He₇¹³⁺ as a centred hexagon: a lower bound from the local energy of a combination of Slater functions

An electron moves around these fixed nuclei, with positions (x, y, z) in bohr:
  1: charge 2 at (0, 0, 0)
  2: charge 2 at (1, 0, 0)
  3: charge 2 at (0.5, 0.87, 0)
  4: charge 2 at (−0.5, 0.87, 0)
  5: charge 2 at (−1, 0, 0)
  6: charge 2 at (−0.5, −0.87, 0)
  7: charge 2 at (0.5, −0.87, 0)
E is the ground-state energy. In atomic units, without the constant repulsion between the nuclei, H = −∇²/2 + V, where V is the sum over the nuclei of −(charge)/(distance from the nucleus). Write Δ for ∇².
A variational calculation with many Gaussians gives E ≈ −13.976 (computed). The task is to prove a lower bound without a basis set.

Terms that are alike share a coefficient, and are written as sums:
  Σ is over all the nuclei
  Σ_A is over nucleus 1
  Σ_B is over nuclei 2, 3, 4, 5, 6 and 7
  Σ_K is over the pairs (1, 2), (1, 3), (1, 4), (1, 5), (1, 6) and (1, 7), 1.0 apart
  Σ_L is over the pairs (2, 3), (2, 7), (3, 4), (4, 5), (5, 6) and (6, 7), 1.0 apart
  Σ_T is over the triples (1, 2, 3), (1, 2, 7), (1, 3, 4), (1, 4, 5), (1, 5, 6) and (1, 6, 7)
Inside a sum, a, b and d are the electron's distances from the first, second and third nucleus. So |∇a| = 1 and Δa = 2/a, and c = ∇a·∇b is the cosine of the angle between the directions to the two nuclei. Also r² = x² + y² + z².

For a positive function P, which may have cusps but no kink across a surface, the local energy of φ = P is
  W = Hφ/φ = V − ΔP/(2P).
For any state ψ, integration by parts gives ⟨ψ|H − W|ψ⟩ = ∫|∇ψ − ψ∇φ/φ|²/2 ≥ 0, so E ≥ inf W (Barta's inequality). If P is a linear combination of fixed functions, W ≥ a given bound is one linear constraint on the coefficients for each point, so the best bound comes from linear programs, and needs no integrals. Only a few constraints are active. Adding a multiple of f to P changes W at the rate ((V − W)f − Δf/2)/P. The sum of these rates, weighted by the active constraints' Lagrange multipliers, is the rate at which the best bound starts to change, so it gives the coefficient's sign. The exception is an f that outgrows P far away, as a negative coefficient would then make P negative. Limits are for ε → 0⁺. Where W diverges, the constraint is that its leading coefficient is not negative, and the rates are those of that coefficient. The rates use the printed coefficients. Multipliers and optimized values are only computed. The multipliers add up to 1, apart from those where W diverges, and negligible ones are left out. “Proved” means that P > 0 and W ≥ the bound were verified for all configurations by interval arithmetic on boxes, with 1/r as a coordinate far away, and with each pole bounded through its coefficient. Proved bounds are rounded down, and the gaps and their percentages come from the bounds and E as printed.

Far away, W tends to −k²/2 if P falls off as exp(−kr), so the bound can only approach E if k ≤ √(−2E) ≈ 5.29. Start with equal orbitals on all the nuclei, P = Σ(exp(−4.5a)). At a nucleus, W has a pole with coefficient 4.5/P minus the charge. For one nucleus of each kind:
  nucleus 1: P ≈ 1.066, coefficient 2.221
  nucleus 2: P ≈ 1.034, coefficient 2.352
No pole is negative, and E ≥ −19.2 is proved, which leaves a gap of 5.2 to the computed E. W is lowest at (0, 0.5, 0), 0.50 from nucleus 1, which is constraint (1).

Each new term comes from a scan of simple ones, with exponents and constants sized from the variational calculation. Every candidate in turn is added, with all the coefficients roughly optimized, and is set aside if that fails or makes them very large. One of the rest is picked by how close its bound comes to the computed E, with a penalty for a long formula. The other candidates shown are sampled afterwards, favouring those that gain, but leaving out any that beat it or nearly tie. Pairs of the candidates shown are tried too, though some may be skipped. A pair is kept only if it looks clearly better than those tried that include the term picked and have no tiny coefficient. The search also tries dropping a term that it added earlier. These tries are reported only when they are adopted.

Round 1. About 70 candidates are tried for a term βf, including these:
  f = Σ_T((a + b + d) exp(−1.5a − 1.5b − 1.5d)). It outgrows P far away, so β ≥ 0.
  f = Σ_B(a³ exp(−4.5a)), Δf = Σ_B((12a − 36a² + 20.25a³) exp(−4.5a)). It outgrows P far away, so β ≥ 0.
  f = Σ_T(exp(−1.5a − 1.5b − 1.5d)).
  f = Σ_K(exp(−3.6a − 0.9b)), Δf = Σ_K((−7.2/a − 1.8/b + 0.81(17 + 8c)) exp(−3.6a − 0.9b)).
  f = Σ_K((a + b) exp(−2.25a − 2.25b)), Δf = Σ_K((2/a − 4.5(a + b)/a + 2/b − 4.5(a + b)/b − 9(1 + c) + 10.125(1 + c)(a + b)) exp(−2.25a − 2.25b)). It outgrows P far away, so β ≥ 0.
With all the coefficients optimized again:
  f | rate at (1) | best β | bound
  Σ_T((a + b + d) exp(−1.5a − 1.5b − 1.5d)) | 7.8 | 2.3 | −15.4
  Σ_B(a³ exp(−4.5a)) | 1.0 | 5.1 | −17.1
  Σ_T(exp(−1.5a − 1.5b − 1.5d)) | 4.4 | 11 | −16.0
  Σ_K(exp(−3.6a − 0.9b)) | 5.8 | 2.3 | −17.7
  Σ_K((a + b) exp(−2.25a − 2.25b)) | 6.7 | 5.0 | −15.1
Keep Σ_K((a + b) exp(−2.25a − 2.25b)), so that P = Σ(exp(−4.5a)) + β Σ_K((a + b) exp(−2.25a − 2.25b)).
With β = 5, E ≥ −15.1 is proved, which leaves a gap of 1.1.
At the optimum, the active constraint is:
  (1) (0.7, 0, 0), 0.30 from nucleus 2: multiplier 1

Round 2. About 70 candidates are tried for a term γf, including these:
  f = Σ_K(exp(−3a − 3b)), Δf = Σ_K((−6/a − 6/b + 18 + 18c) exp(−3a − 3b)).
  f = Σ_A(a² exp(−6a)), Δf = Σ_A((6 − 36a + 36a²) exp(−6a)).
  f = Σ_K(exp(−4.5a)/(2 + b)), Δf = Σ_K((−9/(a(2 + b)) + 20.25/(2 + b) − 2/(b(2 + b)²) + 9c/(2 + b)² + 2/(2 + b)³) exp(−4.5a)).
  f = Σ_A(a exp(−4.5a)), Δf = Σ_A((2/a − 18 + 20.25a) exp(−4.5a)).
  f = Σ_K(exp(−2.25a − 2.25b)), Δf = Σ_K((−4.5/a − 4.5/b + 10.125(1 + c)) exp(−2.25a − 2.25b)).
  f = Σ_B(a exp(−4.5a)), Δf = Σ_B((2/a − 18 + 20.25a) exp(−4.5a)).
With all the coefficients optimized again:
  f | rate at (1) | best γ | bound
  Σ_K(exp(−3a − 3b)) | 0.28 | 5.4 | −14.53
  Σ_A(a² exp(−6a)) | −0.0057 | −8.3 | −15.06
  Σ_K(exp(−4.5a)/(2 + b)) | −0.34 | −0.073 | −15.09
  Σ_A(a exp(−4.5a)) | −0.041 | −2.5 | −15.00
  Σ_K(exp(−2.25a − 2.25b)) | 0.34 | 4.5 | −14.50
  Σ_B(a exp(−4.5a)) | 0.20 | 1.0 | −14.94
Keep Σ_K(exp(−2.25a − 2.25b)), so that P = Σ(exp(−4.5a)) + β Σ_K((a + b) exp(−2.25a − 2.25b)) + γ Σ_K(exp(−2.25a − 2.25b)).
With γ = 5 and β = 6.6, E ≥ −14.51 is proved, which leaves a gap of 0.53.
At the optimum, the active constraints are:
  (1) (0, 0.9, 0), 0.50 from nuclei 3 and 4: multiplier 1
  (2) (ε, 0, 0), on nucleus 1: the coefficient of 1/ε in W, multiplier 1.1

Round 3. About 70 candidates are tried for a term δf, including these:
  f = Σ_L(b exp(−4.5a) + a exp(−4.5b)), Δf = Σ_L((2/b − 9b/a + 20.25b − 9c) exp(−4.5a) + (2/a − 9a/b + 20.25a − 9c) exp(−4.5b)).
  f = Σ_K(exp(−7.5a − 7.5b)), Δf = Σ_K((−15/a − 15/b + 112.5(1 + c)) exp(−7.5a − 7.5b)).
  f = Σ_B(a³ exp(−4.5a)). It outgrows P far away, so δ ≥ 0.
  f = Σ_K(a exp(−4.5b)), Δf = Σ_K((2/a − 9a/b + 20.25a − 9c) exp(−4.5b)).
With all the coefficients optimized again:
  f | rates at (1), (2) | weighted sum | best δ | bound
  Σ_L(b exp(−4.5a) + a exp(−4.5b)) | −0.90, −0.032 | −0.94 | −0.25 | −14.27
  Σ_K(exp(−7.5a − 7.5b)) | −0.0011, 0.0021 | 0.0012 | no gain (meaning under about 1% of what is left to gain)
  Σ_B(a³ exp(−4.5a)) | 0.0042, −0.016 | −0.013 | no gain
  Σ_K(a exp(−4.5b)) | −0.32, −0.0079 | −0.33 | −0.43 | −14.33
Keep Σ_L(b exp(−4.5a) + a exp(−4.5b)), so that P = Σ(exp(−4.5a)) + β Σ_K((a + b) exp(−2.25a − 2.25b)) + γ Σ_K(exp(−2.25a − 2.25b)) + δ Σ_L(b exp(−4.5a) + a exp(−4.5b)).
With δ = −0.26, γ = 2.1 and β = 4, E ≥ −14.28 is proved, which leaves a gap of 0.30.
At the optimum, the active constraints are:
  (1) (0, 0.9, 0), 0.50 from nuclei 3 and 4: multiplier 0.69
  (2) (0.75, 0, 0), 0.25 from nucleus 2: multiplier 0.19
  (3) (1.25, 0, 0), 0.25 from nucleus 2: multiplier 0.12

Round 4. So far k = 4.5. Try other values in P = Σ(exp(−ka)) + β Σ_K((a + b) exp(−0.5ka − 0.5kb)) + γ Σ_K(exp(−0.5ka − 0.5kb)) + δ Σ_L(b exp(−ka) + a exp(−kb)), optimizing the coefficients for each:
  k = 3.8: −14.459
  k = 4.2: set aside (meaning that the optimization failed, or made a coefficient far larger)
  k = 4.5: −14.274
  k = 4.9: −14.376
  k = 5.2: −14.699
So k stays at 4.5.

Round 5. About 70 candidates are tried for a term ηf, including these:
  f = Σ_L((a − b) exp(−4.5a) + (b − a) exp(−4.5b)), Δf = Σ_L((2/a − 2/b − 18 + 9b/a + 20.25a − 20.25b + 9c) exp(−4.5a) + (−2/a + 2/b − 18 + 9a/b − 20.25a + 20.25b + 9c) exp(−4.5b)).
  f = Σ_L((a² − b²) exp(−15a) + (b² − a²) exp(−15b)), Δf = Σ_L((−90a + 30b²/a + 225a² − 225b² + 60bc) exp(−15a) + (30a²/b − 90b − 225a² + 60ac + 225b²) exp(−15b)).
  f = Σ_L(b² exp(−4.5a) + a² exp(−4.5b)), Δf = Σ_L((6 − 9b²/a + 20.25b² − 18bc) exp(−4.5a) + (6 − 9a²/b + 20.25a² − 18ac) exp(−4.5b)). It outgrows P far away, so η ≥ 0.
  f = Σ_K(exp(−7.5a − 7.5b)).
  f = Σ_K(ab exp(−3a − 3b)), Δf = Σ_K((2a/b + 2b/a − 6a(2 + c) − 6b(2 + c) + 2c + 18ab(1 + c)) exp(−3a − 3b)).
  f = Σ_K((b² − a²) exp(−15b)), Δf = Σ_K((30a²/b − 90b − 225a² + 60ac + 225b²) exp(−15b)).
With all the coefficients optimized again:
  f | rates at (1), (2), (3) | weighted sum | best η | bound
  Σ_L((a − b) exp(−4.5a) + (b − a) exp(−4.5b)) | 2.3, 0.51, −8.3 | 0.69 | 0.087 | −14.236
  Σ_L((a² − b²) exp(−15a) + (b² − a²) exp(−15b)) | 0.16, 1.9, 4.5 | 1.0 | 0.0097 | −14.265
  Σ_L(b² exp(−4.5a) + a² exp(−4.5b)) | −1.29, −1.63, 13.5 | 0.42 | 0.072 | −14.250
  Σ_K(exp(−7.5a − 7.5b)) | −0.0021, 0.013, −0.0019 | 0.00079 | no gain
  Σ_K(ab exp(−3a − 3b)) | 0.028, −0.041, −0.0040 | 0.011 | 4.1 | −14.228
  Σ_K((b² − a²) exp(−15b)) | 0.067, 0.94, 2.2 | 0.49 | 0.020 | −14.265
Keep Σ_K(ab exp(−3a − 3b)), so that P = Σ(exp(−4.5a)) + β Σ_K((a + b) exp(−2.25a − 2.25b)) + γ Σ_K(exp(−2.25a − 2.25b)) + δ Σ_L(b exp(−4.5a) + a exp(−4.5b)) + η Σ_K(ab exp(−3a − 3b)).
With η = 4, δ = −0.26, γ = 1.7 and β = 2.63, E ≥ −14.24 is proved, which leaves a gap of 0.26.
At the optimum, the active constraints are:
  (1) (0, 0.9, 0), 0.50 from nuclei 3 and 4: multiplier 0.49
  (2) (0.74, 0, 0), 0.26 from nucleus 2: multiplier 0.18
  (3) (0, 0, 0.19), 0.19 from nucleus 1: multiplier 0.17
  (4) (0.7, 1.2, 0), 0.39 from nucleus 3: multiplier 0.16

Round 6. About 60 candidates are tried for a term ζf, including these:
  f = Σ_K(a² exp(−4.5b)), Δf = Σ_K((6 − 9a²/b + 20.25a² − 18ac) exp(−4.5b)). It outgrows P far away, so on its own it needs ζ ≥ 0.
  f = Σ_K(exp(−4.5a − 2.25b)), Δf = Σ_K((−9/a − 4.5/b + 5.0625(5 + 4c)) exp(−4.5a − 2.25b)).
  f = Σ_B(a³ exp(−4.5a)). It outgrows P far away, so ζ ≥ 0.
  f = Σ_B(exp(−4.5a)/(0.5 + a)), Δf = Σ_B((−9/(a(0.5 + a)) + 20.25/(0.5 + a) − 2/(a(0.5 + a)²) + 9/(0.5 + a)² + 2/(0.5 + a)³) exp(−4.5a)).
  f = Σ_A(exp(−4.5a)), Δf = Σ_A((20.25 − 9/a) exp(−4.5a)).
  f = Σ_B(a exp(−4.5a)).
  f = Σ_L(ab exp(−3a − 3b)), Δf = Σ_L((2a/b + 2b/a − 6a(2 + c) − 6b(2 + c) + 2c + 18ab(1 + c)) exp(−3a − 3b)).
With all the coefficients optimized again:
  f | rates at (1), (2), (3), (4) | weighted sum | best ζ | bound
  Σ_K(a² exp(−4.5b)) | −1.2, −2.3, −0.077, 11 | 0.74 | 0.080 | −14.186
  Σ_K(exp(−4.5a − 2.25b)) | −0.112, −0.00431, 0.337, −0.0527 | −0.0068 | no gain
  Σ_B(a³ exp(−4.5a)) | −0.0047, −0.24, −0.16, 0.024 | −0.069 | no gain
  Σ_B(exp(−4.5a)/(0.5 + a)) | −1.6, −0.20, −0.26, −0.33 | −0.92 | −0.060 | −14.177
  Σ_A(exp(−4.5a)) | −0.14, −0.25, 0.93, −0.039 | 0.038 | no gain
  Σ_B(a exp(−4.5a)) | 0.31, 0.18, −0.26, 2.1 | 0.48 | 0.15 | −14.191
  Σ_L(ab exp(−3a − 3b)) | 0.10, −0.017, −0.051, 0.13 | 0.058 | 0.44 | −14.213
Some of their pairs, including the one that looked best, as ζf + κg:
  f | g | best ζ, κ | bound
  Σ_K(a² exp(−4.5b)) | Σ_K(exp(−4.5a − 2.25b)) | 0.16, −0.66 | −14.107
  Σ_K(a² exp(−4.5b)) | Σ_B(exp(−4.5a)/(0.5 + a)) | 0.048, −0.067 | −14.157
  Σ_A(exp(−4.5a)) | Σ_L(ab exp(−3a − 3b)) | 0.21, 0.63 | −14.203
  Σ_K(exp(−4.5a − 2.25b)) | Σ_B(exp(−4.5a)/(0.5 + a)) | −0.047, −0.056 | −14.176
Keep Σ_K(a² exp(−4.5b)) and Σ_K(exp(−4.5a − 2.25b)), so that P = Σ(exp(−4.5a)) + β Σ_K((a + b) exp(−2.25a − 2.25b)) + γ Σ_K(exp(−2.25a − 2.25b)) + δ Σ_L(b exp(−4.5a) + a exp(−4.5b)) + η Σ_K(ab exp(−3a − 3b)) + ζ Σ_K(a² exp(−4.5b)) + κ Σ_K(exp(−4.5a − 2.25b)).
With κ = −0.67, ζ = 0.16, η = 3, δ = −0.418, γ = 1.8 and β = 1.4, E ≥ −14.112 is proved, which leaves a gap of 0.14.

In all, P = Σ(exp(−4.5a)) + 1.4 Σ_K((a + b) exp(−2.25a − 2.25b)) + 1.8 Σ_K(exp(−2.25a − 2.25b)) − 0.418 Σ_L(b exp(−4.5a) + a exp(−4.5b)) + 3 Σ_K(ab exp(−3a − 3b)) + 0.16 Σ_K(a² exp(−4.5b)) − 0.67 Σ_K(exp(−4.5a − 2.25b))
gives E ≥ −14.112. The gap is 0.97% of the binding energy, −E.